3-state Potts model on the honeycomb lattice, with J₁, J₂ and J₄

The infinite honeycomb lattice consists of the integer points (x, y) with x − y not divisible by 3, with metric R² = x² + xy + y². Each site has one of 3 colours s, and H = Σ J δ(sᵢ, sⱼ), counting each pair once, with couplings labelled by symmetry class.

class | R² | example | pairs per site
1 | 1 | (1,0) to (0,1) | 3/2
2 | 3 | (2,0) to (0,1) | 3
4 | 7 | (−2,0) to (0,1) | 3

Bound the ground-state energy per site, E₀, for (J₁, J₂, J₄) = (4, 2, 1), (−6, 1, 1), (12, 4, 1), (4, 1, −1), (6, 6, 1) and (2, 1, 2).

With spatial averages P = ⟨δ(sᵢ, sⱼ)⟩, the energy per site is E = (3/2)J₁P₁ + 3J₂P₂ + 3J₄P₄. An inequality that holds in every state of a small cluster can be averaged over all the cluster's symmetry images. That makes it a linear constraint on these moments in any configuration, periodic or not. Below, a, b, c, … are the values on a cluster's sites, in order, and brackets give the classes of their pairs. Each step adds a constraint that the last optimum violates, and minimizes E again. The steps were picked from a wider search, with the final certificate known.

For (4, 2, 1), E = 6P₁ + 6P₂ + 3P₄. Term by term, E ≥ 0 at the moments (P₁, P₂, P₄) = (0, 0, 0).
On the parallelogram a (1,0), b (2,0), c (−1,1), d (0,1) [ab, ad, cd in class 1; ac, bd in 2; bc in 4], unit weights give ⟨Σ N²⟩ = 4 + 6P₁ + 4P₂ + 2P₄ ≥ 4+1+1, or L₁ = −1 + 3P₁ + 2P₂ + P₄ ≥ 0. Here N is the total weight of the sites of one colour, and 3 integers with a given sum have the least Σ N² when as equal as possible. It was −1 at the last optimum; now linear programming gives E ≥ 2 at (1/3, 0, 0).
On the 4-site cluster a (0,−1), b (1,0), c (2,0), d (−1,1) [bc in 1; ab, ad, bd in 2; ac, cd in 4], unit weights give ⟨Σ N²⟩ = 4 + 2P₁ + 6P₂ + 4P₄ ≥ 4+1+1, or L₂ = −1 + P₁ + 3P₂ + 2P₄ ≥ 0. It was −2/3; now E ≥ 12/5 at (1/5, 0, 2/5).
On the centred triangle a (1,−1), b (1,0), c (2,0), d (0,1) [ab, bc, bd in 1; ac, ad, cd in 2], unit weights give ⟨Σ N²⟩ = 4 + 6P₁ + 6P₂ ≥ 4+1+1, or L₃ = −1 + 3P₁ + 3P₂ ≥ 0. It was −2/5; now E ≥ 5/2 at (1/6, 1/6, 1/6).
The certificate is E − 5/2 = (3/2)L₁ + (3/4)L₂ + (1/4)L₃, in which no term is negative. From above, a search of periodic cells suggests colour 1 at (0,1), (2,1); colour 2 at (1,0), (3,1), (1,3); otherwise colour 3, with periods (2,2), (−2,4) (8-site 2×2 cell). Per cell 2 of 12, 4 of 24 and 4 of 24 pairs are alike, which matches the optimum, so E₀ = 5/2.
Relative to the ordering energy (a uniformly random configuration’s energy minus this one’s), 5 − 5/2 = 5/2, the gap went 100%, 20%, 4.0%, 0, and dropping one constraint reopens it to 20% (L₁), 20% (L₂) or 4.0% (L₃). For general couplings the multipliers are (3J₁ − 6J₂ + 6J₄)/4 on L₁, (6J₂ + 6J₄ − 3J₁)/8 on L₂ and (10J₂ − J₁ − 14J₄)/8 on L₃. Varying J₄ alone, the proof holds for 0 ≤ J₄ ≤ 8/7. Below 0 the structure is beaten by colour 1 where x − y ≡ 1, 5 mod 9; colour 2 for 2, 7; otherwise colour 3 (6-site cell), with moments (0, 1/3, 2/3).

For (−6, 1, 1), E = −9P₁ + 3P₂ + 3P₄. With L₁ to L₃, E ≥ −9 at (1, 0, 0).
On (1,0), (2,0), (0,1) [ab, ac in 1; bc in 2], weights −1, 1, 1 give ⟨Σ N²⟩ = 3 − 4P₁ + 2P₂ ≥ 1, or L₄ = 1 − 2P₁ + P₂ ≥ 0. It was −1; now E ≥ −6 at (1, 1, 0).
On (0,−1), (1,0), (2,0) [bc in 1; ab in 2; ac in 4], weights 1, −1, 1 give ⟨Σ N²⟩ = 3 − 2P₁ − 2P₂ + 2P₄ ≥ 1, or L₅ = 1 − P₁ − P₂ + P₄ ≥ 0. It was −1; now E ≥ −5 at (2/3, 1/3, 0).
The certificate is E + 5 = 4L₄ + L₅ + 2P₄. Take colour 1 at (0,−1), (1,−1), (−1,0), (1,0), (−1,1), (0,1); colour 2 at (2,0), (4,0), (2,1), (3,1), (0,5), (1,5); otherwise colour 3, with periods (3,3), (−3,6) (18-site 3×3 cell). Per cell 18 of 27, 18 of 54 and 0 of 54 pairs are alike, which matches the optimum, so E₀ = −5.
Relative to the ordering energy, −1 + 5 = 4, the gap went 100%, 25%, 0, and dropping one constraint reopens it to 100% (L₄) or 25% (L₅). As P₂ = 1/3 + (1/3)L₄ − (2/3)L₅ + (2/3)P₄, any configuration within ε of E₀ has 1/3 − (2/3)ε ≤ P₂ ≤ 1/3 + (1/3)ε.

For (12, 4, 1), E = 18P₁ + 12P₂ + 3P₄. With L₁ to L₅, E ≥ 5 at (0, 1/3, 1/3).
The certificate is E − 5 = 3L₁ + 2L₃ + 3P₁. Take colour 1 at (0,1), (2,1), (0,5), (0,7); colour 2 at (1,0), (4,0), (5,1), (1,2), (0,4), (1,5); otherwise colour 3, with periods (2,2), (6,−6) (16-site cell). Per cell 0 of 24, 16 of 48 and 16 of 48 pairs are alike, which matches the optimum, so E₀ = 5.
Relative to the ordering energy, 11 − 5 = 6, dropping one constraint reopens the gap to 17% (L₁) or 33% (L₃). The simpler choice of colour 1 where 4x − y ≡ 1, 7, 14, 20 mod 21; colour 2 for 5, 8, 11, 17, 19; otherwise colour 3 (14-site √7×√7 cell) has moments (0, 1/3, 3/7), so the certificate's nonzero term is L₁ = 2/21, and it lies 3·(2/21) = 2/7 above the lower bound.

For (4, 1, −1), E = 6P₁ + 3P₂ − 3P₄. With L₁ to L₅, E ≥ −2 at (0, 1/3, 1).
On (1,0), (3,1), (0,2) [ac in 2; ab, bc in 4], weights 1, −1, 1 give ⟨Σ N²⟩ = 3 + 2P₂ − 4P₄ ≥ 1, or L₆ = 1 + P₂ − 2P₄ ≥ 0. It was −2/3; now E ≥ −1 at (0, 1/3, 2/3).
The certificate is E + 1 = (1/2)L₃ + (3/2)L₆ + (9/2)P₁. Take colour 1 where x − y ≡ 1, 5 mod 9; colour 2 for 2, 7; otherwise colour 3 (6-site cell). Per cell 0 of 9, 6 of 18 and 12 of 18 pairs are alike, which matches the optimum, so E₀ = −1.
Relative to the ordering energy, 2 + 1 = 3, the gap went 33%, 0, and dropping one constraint reopens it to 6.7% (L₃) or 33% (L₆). For general couplings the multipliers are (2J₂ + J₄)/2 on L₃, −3J₄/2 on L₆ and (3J₁ − 6J₂ − 3J₄)/2 on P₁. Varying J₄ alone, the proof holds for −2 ≤ J₄ ≤ 0. Above 0 the structure is beaten by colour 1 at (0,1), (2,1), (0,5), (0,7); colour 2 at (1,0), (4,0), (5,1), (1,2), (0,4), (1,5); otherwise colour 3, with periods (2,2), (6,−6) (16-site cell), with moments (0, 1/3, 1/3).

For (6, 6, 1), E = 9P₁ + 18P₂ + 3P₄. With L₁ to L₆, E ≥ 4 at (1/3, 0, 1/3).
The certificate is E − 4 = (3/2)L₂ + (5/2)L₃ + 6P₂. Take colour 1 where y ≡ 0 mod 3; colour 2 for 2; otherwise colour 3 (6-site √3×√3 cell). Per cell 3 of 9, 0 of 18 and 6 of 18 pairs are alike, which matches the optimum, so E₀ = 4.
Relative to the ordering energy, 10 − 4 = 6, dropping one constraint reopens the gap to 17% (L₂) or 17% (L₃). As P₄ = 1/3 + (1/2)L₂ − (1/6)L₃ − P₂, any configuration within ε of E₀ has 1/3 − (1/6)ε ≤ P₄ ≤ 1/3 + (1/3)ε.

For (2, 1, 2), E = 3P₁ + 3P₂ + 6P₄. With L₁ to L₆, E ≥ 9/7 at (1/7, 2/7, 0).
On a (0,−1), b (1,−1), c (1,0), d (2,0), e (2,1), f (−2,2), g (−1,3), with [ab] for δ(a, b), add these lines, whose means follow the arrows:
  [ab] + [bc] + [cd] + [de] → 4P₁
  [ac] + [bd] + [ce] + [fg] → 4P₂
  [ad] + [af] + [be] + [cf] + [cg] + [eg] → 6P₄
Over 3⁷ states the least sum is 2, so L₇ = −1 + 2P₁ + 2P₂ + 3P₄ ≥ 0. It was −1/7; now E ≥ 3/2 at (0, 1/2, 0).
The certificate is E − 3/2 = (3/2)L₇ + (3/2)P₄. Take colour 1 at (0,1), (2,1); colour 2 at (1,0), (0,2), (1,3); otherwise colour 3, with periods (2,2), (−2,4) (8-site 2×2 cell). Per cell 0 of 12, 12 of 24 and 0 of 24 pairs are alike, which matches the optimum, so E₀ = 3/2.
Relative to the ordering energy, 4 − 3/2 = 5/2, the gap went 8.6%, 0, and dropping one constraint reopens it to 8.6% (L₇). The simpler choice of colour 1 where x − y ≡ 2 mod 3; otherwise colour 2 (2-site cell) has moments (0, 1, 0), so the certificate's nonzero term is L₇ = 1, and it lies (3/2)·1 = 3/2 above the lower bound.

The searches whose results were kept took 0.3 s.